Ring puckering of cyclobutanethione

Let x measure the puckering of the four-membered ring in cyclobutanethione (SMILES S=C1CCC1), as mass-weighted distance from planarity along a relaxed path, in units of 2.3 √u Å. In cm⁻¹, on the whole line,

H = −3.19 d²/dx² + V, V = −615.6x² + 350.7x⁴.

V was fitted to MP2/def2-TZVP energies for |x| ≤ 1.5 (rms error 8 cm⁻¹); the rounded numbers define H. Bound the lowest even and odd levels, E₀ and E₁, and their difference δ. All claims are about this model, not about experiment.

Bounds, including derived ones and any figure marked "at most", are rounded outwards (lower ones down, upper ones up). Widths, ratios and the percentage come from the printed numbers.

V has minima of −270.15 at x = ±0.937, with harmonic quantum 125.3. A tangent to V as a function of x² is an oscillator that lies under it:

V ≈ −271.03 + 1.00074x² + 350.7(x² − 0.8791)².

Dropping the last term gives E₀ ≥ −269.3, from −271.03 + √(3.19·1.00074). That falls short of the best upper bound below by 99% of the zero-point energy, 60.71. The tangent at x² = 0.89 gives E₁ ≥ −262.1, from −277.79 + 3√(3.19·8.646).

Bazley and Fox keep part of what was dropped: R² ≥ RPR for any projector P. For that take

V = −1402.8 + 787.2x² + 350.7(x² − 2)².

Its oscillator has states |n⟩ at −1402.8 + 50.1116(2n + 1), and R = x² − 2 has ⟨n|R|n⟩ = 0.03183(2n + 1) − 2 and ⟨n + 2|R|n⟩ = 0.03183√((n + 1)(n + 2)). The rest of V is 350.7R². With P on the first N states of a given parity, only finitely many levels move. For N = 1, R|0⟩ = −1.968|0⟩ + 0.04501|2⟩, so the even block is

[5.8, −31.1; −31.1, −1151.5],

with lowest eigenvalue at least −1153; the first unmoved even level is −951.8. The smaller of the two bounds E₀, and is still below the tangent bound. Upper ends in the table are Ritz values in the same N + 1 states.

N | E₀ | E₁ | δ | width/final δ | time
1 | [−1153, −38] | [−1053, −59] | [−1015, 1094] | 190000 | 8 ms
2 | [−953, −94] | [−854, −121] | [−760, 832] | 150000 | 8 ms
4 | [−558, −182] | [−461, −194] | [−279, 364] | 59000 | 7 ms
6 | [−215.9, −208.5] | [−209.75, −209.24] | [−1.3, 6.7] | 740 | 10 ms
8 | [−209.59, −209.43] | [−209.474, −209.425] | [−0.05, 0.17] | 20 | 10 ms
10 | [−209.44153, −209.44087] | [−209.43058, −209.43000] | [0.0102, 0.0116] | 0.13 | 10 ms
12 | [−209.4409175, −209.4409137] | [−209.4300554, −209.4300495] | [0.0108583, 0.0108680] | 0.00089 | 10 ms
14 | [−209.440914150, −209.440914088] | [−209.430050117, −209.430050036] | [0.01086397, 0.01086412] | 1.4×10⁻⁵ | 20 ms

The two brackets separate at N = 10. At N = 6 the lower bound on E₀ is off by at most 6.5 and the upper one by at most 0.95. The last row also gives E₂ in [−97.827807, −97.827803] and E₃ in [−96.882111, −96.882109]. Since E₀ < V(0) = 0, the ground state of cyclobutanethione dips at planarity; the higher eigenvalues of the last row's matrices show that exactly 5 levels lie below the barrier. The splitting is 325.69 to 325.70 MHz. E₃ − E₂ is 87 times δ. The semiclassical estimate 125.3·exp(−8.152)/√(eπ) = 0.0124, with the barrier integral at the harmonic level, is 1.14 times δ.

With the same V and other masses, and R chosen afresh for each:

change | kinetic coefficient | N | E₀ | δ | lower end/0.01086397
D for H throughout | 2.17 | 18 | [−219.773, −219.772] | [0.00087415, 0.00087416] | 0.0805
T for H throughout | 1.66 | 18 | [−225.936, −225.935] | [0.00011206, 0.00011207] | 0.0103

Gaps and ratios use the printed bounds unless stated. Intermediate decimals and uncertified values are each rounded from full precision. The final bounds are the row N = 14, and the worked block is the row N = 1.